25 free fermions in a floor plan of eight rectangles

A B · ·
C D E F
G H · ·

The lettered columns are 2, 1, 2 and 3 wide, and the rows, from the top, 2, 2 and 1 high. Spinless fermions fill the lowest 25 levels λₙ of the continuum −∇² in their union, which has hard walls. Bound each level and the total energy. Do these levels obey Pólya's conjecture?

Bounds are rounded outwards (lower ones down, upper ones up), and the levels' ratios to Pólya's bound are rounded down. Gaps and percentages come from the printed bounds.

With area 25, the Li–Yau bound on the sum is 2π×25²/25 ≥ 157.0. Cutting the region into rectangles, and freeing each side that isn't entirely wall, lowers every level. A rectangle's levels are π² times the sum of (half-waves/length)² along x and y:

piece | size | hard on | levels/π²
ABCDGH | 3×5 | left, bottom, top | (1/6)² + (1/5)² = 61/900; (1/6)² + (2/5)² = 169/900; (1/2)² + (1/5)² = 29/100; (1/6)² + (3/5)² = 349/900; (1/2)² + (2/5)² = 41/100; (1/2)² + (3/5)² = 61/100; (1/6)² + (4/5)² = 601/900; (5/6)² + (1/5)² = 661/900; (5/6)² + (2/5)² = 769/900; (1/2)² + (4/5)² = 89/100; (1/6)² + 1 = 37/36; (5/6)² + (3/5)² = 949/900; (1/2)² + 1 = 5/4; (5/6)² + (4/5)² = 1201/900; (7/6)² + (1/5)² = 1261/900; (1/6)² + (6/5)² = 1321/900; too high: (7/6)² + (2/5)² = 1369/900
EF | 5×2 | right, bottom, top | (1/10)² + (1/2)² = 13/50; (3/10)² + (1/2)² = 17/50; (1/2)² + (1/2)² = 1/2; (7/10)² + (1/2)² = 37/50; (1/10)² + 1 = 101/100; (9/10)² + (1/2)² = 53/50; (3/10)² + 1 = 109/100; (1/2)² + 1 = 5/4; (11/10)² + (1/2)² = 73/50; too high: (7/10)² + 1 = 149/100

Hard partitions raise every level:

piece | size | levels/π²
ABCDGH | 3×5 | (1/3)² + (1/5)² = 34/225; (1/3)² + (2/5)² = 61/225; (1/3)² + (3/5)² = 106/225; (2/3)² + (1/5)² = 109/225; (2/3)² + (2/5)² = 136/225; (1/3)² + (4/5)² = 169/225; (2/3)² + (3/5)² = 181/225; 1 + (1/5)² = 26/25; (2/3)² + (4/5)² = 244/225; (1/3)² + 1 = 10/9; 1 + (2/5)² = 29/25; 1 + (3/5)² = 34/25; (2/3)² + 1 = 13/9; (1/3)² + (6/5)² = 349/225; 1 + (4/5)² = 41/25; too high: (4/3)² + (1/5)² = 409/225
EF | 5×2 | (1/5)² + (1/2)² = 29/100; (2/5)² + (1/2)² = 41/100; (3/5)² + (1/2)² = 61/100; (4/5)² + (1/2)² = 89/100; (1/5)² + 1 = 26/25; (2/5)² + 1 = 29/25; 1 + (1/2)² = 5/4; (3/5)² + 1 = 34/25; (4/5)² + 1 = 41/25; (6/5)² + (1/2)² = 169/100; too high: 1 + 1 = 2

Crouzeix–Raviart levels μₙ on triangles of diameter at most h give 1/λₙ ≤ 1/μₙ + (0.1893h)² (Liu). This proves λ₂₈ ≥ 17.9, which lets the Lehmann–Goerisch method turn 27 piecewise polynomial Ritz functions into lower bounds. Level by level, there are four lower bounds and two upper ones:

n | ≥ cut | ≥ enclosing 8×5 box | ≥ Liu | ≥ Lehmann | ≤ Ritz | ≤ partitioned
1 | 0.66 | 0.54 | 1.28 | 1.29209 | 1.29211 | 1.50
2 | 1.85 | 1.01 | 2.51 | 2.52578 | 2.52579 | 2.68
3 | 2.56 | 1.73 | 2.77 | 2.77996 | 2.77997 | 2.87
4 | 2.86 | 1.78 | 3.36 | 3.38347 | 3.38349 | 4.05
5 | 3.35 | 2.19 | 4.25 | 4.27357 | 4.27359 | 4.65
6 | 3.82 | 2.86 | 4.58 | 4.61324 | 4.61325 | 4.79
7 | 4.04 | 2.96 | 5.40 | 5.43384 | 5.43386 | 5.97
8 | 4.93 | 3.70 | 5.85 | 5.89235 | 5.89237 | 6.03
9 | 6.02 | 4.04 | 7.11 | 7.16604 | 7.16606 | 7.42
10 | 6.59 | 4.16 | 7.36 | 7.42809 | 7.42811 | 7.94
11 | 7.24 | 4.25 | 7.82 | 7.89426 | 7.89428 | 8.79
12 | 7.30 | 4.94 | 9.29 | 9.38361 | 9.38364 | 10.27
13 | 8.43 | 5.43 | 9.87 | 9.98700 | 9.98708 | 10.27
14 | 8.78 | 5.94 | 10.26 | 10.38139 | 10.38146 | 10.71
15 | 9.96 | 6.02 | 10.58 | 10.70664 | 10.70672 | 10.97
16 | 10.14 | 6.47 | 10.90 | 11.02979 | 11.02987 | 11.45
17 | 10.40 | 6.93 | 11.14 | 11.26516 | 11.26523 | 11.45
18 | 10.46 | 7.13 | 11.49 | 11.63096 | 11.63107 | 12.34
19 | 10.75 | 7.40 | 12.24 | 12.39971 | 12.39981 | 13.43
20 | 12.33 | 7.70 | 13.15 | 13.32874 | 13.32894 | 13.43
21 | 12.33 | 7.95 | 13.79 | 13.99685 | 13.99722 | 14.26
22 | 13.17 | 8.78 | 14.19 | 14.39728 | 14.39762 | 15.31
23 | 13.82 | 9.10 | 15.00 | 15.22827 | 15.22933 | 16.19
24 | 14.40 | 9.13 | 15.11 | 15.34482 | 15.34555 | 16.19
25 | 14.48 | 10.02 | 15.82 | 16.09874 | 16.10027 | 16.68

Below, bracketing sums the cut and partitioned columns, and the finer Liu row and the last row sum theirs. The other rows are separate runs. Rows with a polynomial degree use Lehmann–Goerisch and Ritz, on meshes that are plain or graded towards the re-entrant corners. Liu's totals are compared with the last upper bound.

method | size | total ≥ | total ≤ | gap/upper | time
bracketing | 2 and 2 pieces | 200 | 240 | 17% | –
Liu, h = 0.56 | 536 edges | 192.6 | – | 15% | 80 ms
Liu, h = 0.14 | 8912 edges | 225.1 | – | 1.2% | 1.6 s
degree 2 | 161 functions | no bound, as Ritz value 27 is 19.19 | 239.7 | – | 10 ms
degree 3 | 382 functions | 220.5 | 228.8 | 3.6% | 50 ms
degree 3, graded | 586 functions | 223.0 | 228.6 | 2.4% | 70 ms
degree 5, graded | 2266 functions | 227.8616 | 227.8667 | 0.0022% | 0.2 s

Pólya's λₙ ≥ 4πn/25 holds for all 25: in order, the levels are at least 2.57, 2.51, 1.84, 1.68, 1.70, 1.52, 1.54, 1.46, 1.58, 1.47, 1.42, 1.55, 1.52, 1.47, 1.42, 1.37, 1.31, 1.28, 1.29, 1.32, 1.32, 1.30, 1.31, 1.27, 1.28 times as high. Summed, it would give 163.3, or 72% of the last upper bound.